The hyperfine ground state of a trapped electron with 82 nuclei

A spin 1/2, S₁, has H = Σ A S₁·I (model values, MHz) with 6 × ¹⁹F (I = 1/2, A = 50), 6 × ¹⁹F (I = 1/2, A = 40), 6 × ²³Na (I = 3/2, A = 24), 8 × ³⁵Cl (I = 3/2, A = 10), 8 × ¹⁹F (I = 1/2, A = 8), 12 × ²³Na (I = 3/2, A = 5), 12 × ¹⁹F (I = 1/2, A = 4) and 24 × ³⁵Cl (I = 3/2, A = 1). Bound the lowest energy E₀.

Bounds are rounded outwards (lower ones down, upper ones up), term by term in the sums for δ. Errors come from the printed bounds.

E₀ is at least the sum of the minima of H's parts, and for spins a ≤ b a dot product lies between −a(b+1) and ab. Nucleus by nucleus, E₀ ≥ −6×50×(1/2)×(1/2 + 1) − 6×40×(1/2)×(1/2 + 1) − 6×24×(1/2)×(3/2 + 1) − 8×10×(1/2)×(3/2 + 1) − 8×8×(1/2)×(1/2 + 1) − 12×5×(1/2)×(3/2 + 1) − 12×4×(1/2)×(1/2 + 1) − 24×1×(1/2)×(3/2 + 1) = −874.

Call the groups' total spins S₂ to S₉. A star of bonds has no sign problem, so by Perron–Frobenius the ground state has each at its largest size, K = 6×1/2 = 3 for S₂, 6×1/2 = 3 for S₃, 6×3/2 = 9 for S₄, 8×3/2 = 12 for S₅, 8×1/2 = 4 for S₆, 12×3/2 = 18 for S₇, 12×1/2 = 6 for S₈ and 24×3/2 = 36 for S₉. Lieb–Mattis gives its total spin, S = |3 + 3 + 9 + 12 + 4 + 18 + 6 + 36 − 1/2| = 181/2. The collinear state gives E₀ ≤ −(1/2)×(50×3 + 40×3 + 24×9 + 10×12 + 8×4 + 5×18 + 4×6 + 1×36) = −394, and group by group E₀ ≥ −50×(1/2)×(3 + 1) − 40×(1/2)×(3 + 1) − 24×(1/2)×(9 + 1) − 10×(1/2)×(12 + 1) − 8×(1/2)×(4 + 1) − 5×(1/2)×(18 + 1) − 4×(1/2)×(6 + 1) − 1×(1/2)×(36 + 1) = −465.

Slice the couplings into nested layers, each with one coupling to a sum of spins S(…):
  10 S₁·S₂ ≥ −10×(1/2)×(3 + 1) = −20
  16 S₁·S(2,3) ≥ −16×(1/2)×(6 + 1) = −56
  14 S₁·S(2,3,4) ≥ −14×(1/2)×(15 + 1) = −112
  2 S₁·S(2,3,4,5) ≥ −2×(1/2)×(27 + 1) = −28
  3 S₁·S(2…6) ≥ −3×(1/2)×(31 + 1) = −48
  S₁·S(2…7) ≥ −1×(1/2)×(49 + 1) = −25
  3 S₁·S(2…8) ≥ −3×(1/2)×(55 + 1) = −84
  S₁·S(2…9) ≥ −1×(1/2)×(91 + 1) = −46
So E₀ ≥ −419.

For spin 1/2 and A > 0 the ground state has every group up and the central spin down, mixed with single flip-flops. Its energy is −ΣAK/2 − δ, where the secular equation reads δ = Σ A²K/(2ΣAK + 2δ − A). Here 2ΣAK = 1576 and A²K = 50²×3 = 7500, 40²×3 = 4800, 24²×9 = 5184, 10²×12 = 1200, 8²×4 = 256, 5²×18 = 450, 4²×6 = 96, 1²×36 = 36. The right side falls with δ, so upper and lower bounds alternate, starting from half the largest A:
  δ ≤ 25 gives δ ≥ 7500/1576 + 4800/1586 + 5184/1602 + 1200/1616 + 256/1618 + 450/1621 + 96/1622 + 36/1625 ≥ 4.75 + 3.02 + 3.23 + 0.74 + 0.15 + 0.27 + 0.05 + 0.02 = 12.23
  δ ≥ 12.23 gives δ ≤ 7500/1550.46 + 4800/1560.46 + 5184/1576.46 + 1200/1590.46 + 256/1592.46 + 450/1595.46 + 96/1596.46 + 36/1599.46 ≤ 4.84 + 3.08 + 3.29 + 0.76 + 0.17 + 0.29 + 0.07 + 0.03 = 12.53
  δ ≤ 12.53 gives δ ≥ 7500/1551.06 + 4800/1561.06 + 5184/1577.06 + 1200/1591.06 + 256/1593.06 + 450/1596.06 + 96/1597.06 + 36/1600.06 ≥ 4.835 + 3.074 + 3.287 + 0.754 + 0.16 + 0.281 + 0.06 + 0.022 = 12.473
  δ ≥ 12.473 gives δ ≤ 7500/1550.946 + 4800/1560.946 + 5184/1576.946 + 1200/1590.946 + 256/1592.946 + 450/1595.946 + 96/1596.946 + 36/1599.946 ≤ 4.836 + 3.076 + 3.288 + 0.755 + 0.161 + 0.282 + 0.061 + 0.023 = 12.482
So E₀ ≥ −(1576/4 + 12.482) = −406.482, and E₀ ≤ −406.473.

From above, couple spins of sizes a and b to c (a ⊗ b → c), step by step. In a coupled state Sᵢ acts as gᵢS(X) (projection theorem), with g = 1 at first. Joining X to Y adds the energy G times the product S(X)·S(Y), where G = Σ A gᵢgⱼ over the bonds between them:
  Align S(2,3,4,5) to 27: g = 1/9 for spin 3, 1/3 for spin 9 and 4/9 for spin 12.
  Align S(6,7,8,9) to 64: g = 1/16 for spin 4, 3/32 for spin 6, 9/32 for spin 18 and 9/16 for spin 36.
  S₁ with S(2,3,4,5), 1/2 ⊗ 27 → 53/2: product (728.75 − 0.75 − 756)/2 = −14, G = 50×(1/9) + 40×(1/9) + 24×(1/3) + 10×(4/9) = 202/9, energy −2828/9; g scales by (0.75 − 14)/728.75 = −1/55 and 56/55.
  S(1…5) with S(6,7,8,9), 53/2 ⊗ 64 → 181/2: product (8280.75 − 728.75 − 4160)/2 = 1696, G = 8×(−1/55)×(1/16) + 5×(−1/55)×(9/32) + 4×(−1/55)×(3/32) + 1×(−1/55)×(9/16) = −91/1760, energy −4823/55.
So E₀ ≤ −2828/9 − 4823/55 < −401.91, with S = 181/2.

Diagonalizing 9 states certifies −406.4777 ≤ E₀ ≤ −406.4776 MHz. Measured from the upper end, and relative to the 12.4776 that it gains below the collinear state, the errors are 3747% for nuclei, 469% for groups, 100% for layers, 0.035% for δ's lower bound on E₀ and 37% for the coupled state. At total Sᶻ = 181/2, ⟨Sᶻ⟩ ≈ −0.484 for S₁, 2.994 for S₂, 2.996 for S₃, 8.996 for S₄, 11.999 for S₅, 4.000 for S₆, 18.000 for S₇, 6.000 for S₈ and 36.000 for S₉, which add up to it apart from rounding.